Inner projections for two particles in a three-dimensional trap, with inverse-quartic repulsion

Two particles in ℝ³ have H = ½(p₁² + p₂² + r₁² + r₂²) + V in oscillator units, with V = 300/r⁴ at distance r. E is the lowest level with relative angular momentum 4 (as for bosons) and an unexcited centre of mass.

Bounds are rounded outwards (lower ones down, upper ones up). Gaps come from the printed numbers.

Write the state as f(r) times the free r⁴ exp(−r²/4). On f, H = 7 + K + V, and means ⟨…⟩ have the weight r¹⁰ exp(−r²/2). Here Krᵏ = k rᵏ − k(k + 9) rᵏ⁻², so Kr = −10/r + r and Kr² = −22 + 2r². Its levels are 0, 2, 4, 6, … ⟨Krᵏ⟩ = 0 and ⟨r⟩ = μ = (256/63)√(2/π) ≈ 3.242198 give ⟨r⁻¹⟩ = (1/10)μ, ⟨r²⟩ = 11, ⟨r³⟩ = 12μ, ⟨r⁴⟩ = 143, ⟨r⁵⟩ = 168μ, ⟨r⁶⟩ = 2145, ⟨r⁷⟩ = 2688μ and ⟨r⁸⟩ = 36465.

Schwarz's inequality gives V ≥ |g⟩⟨g|/⟨g²/V⟩ for any g. Choosing g = (K − ε)f makes this weaker repulsion solvable: it lifts as many of K's levels above ε as the quadratic form G = ⟨fg⟩ + ⟨g²/V⟩ has negative directions. Try f = 1, with Kf = 0 and 1/V = r⁴/300:
⟨r⁴f²⟩ = ⟨r⁴⟩ = 143.
So G = (143/300)ε² − ε, negative from 0 to 2.098. K's next level is 2, so this proves only E − 7 ≥ 2.

At ε = 2.087, two levels must be lifted:
f = 1 − 0.121r − 0.037r²
g = 1.21/r − 1.273 + 0.131527r + 0.003219r²
⟨fg⟩ ≈ −0.08948
⟨g²/V⟩ ≈ 0.07543;
f = 1 − 1.17r + 0.352r²
g = 11.7/r − 9.831 + 1.27179r − 0.030624r²
⟨fg⟩ ≈ ⟨11.7/r − 23.52 + 16.89246r − 4.9791303r² + 0.48350016r³ − 0.010779648r⁴⟩ ≈ −2.458622
⟨g²/V⟩ ≈ ⟨0.4563r² − 0.766818r³ + 0.42136149r⁴ − 0.085741789r⁵ + 0.0073985963r⁶ − 0.00025964865r⁷ + 3.1260979×10⁻⁶r⁸⟩ ≈ 2.458399.
G ≈ [[−0.01405, −8.84×10⁻⁵], [−8.84×10⁻⁵, −0.000223]] is negative definite, so E − 7 ≥ 2.087. Bazley's projection on 1, 2, 4, 8 and 16 of K's eigenfunctions gives 2.000, 2.055, 2.0842, 2.087504 and 2.0875138.

Building f from the first n of 1, r, r², …, with Rayleigh–Ritz in the same, encloses E − 7. Gaps are relative to V's shift of this level, about 2.09.
n | lower | upper | gap | time
2 | 1.99 | 2.33 | 16% | 10 ms
3 | 2.0871 | 2.0891 | 0.096% | 10 ms
4 | 2.0871 | 2.0884 | 0.062% | 10 ms
6 | 2.087480 | 2.087524 | 0.0021% | 20 ms
8 | 2.0875133 | 2.0875181 | 0.00023% | 30 ms
12 | 2.087514817 | 2.087514882 | 3.1×10⁻⁶% | 60 ms
So 9.087514817 ≤ E ≤ 9.087514882.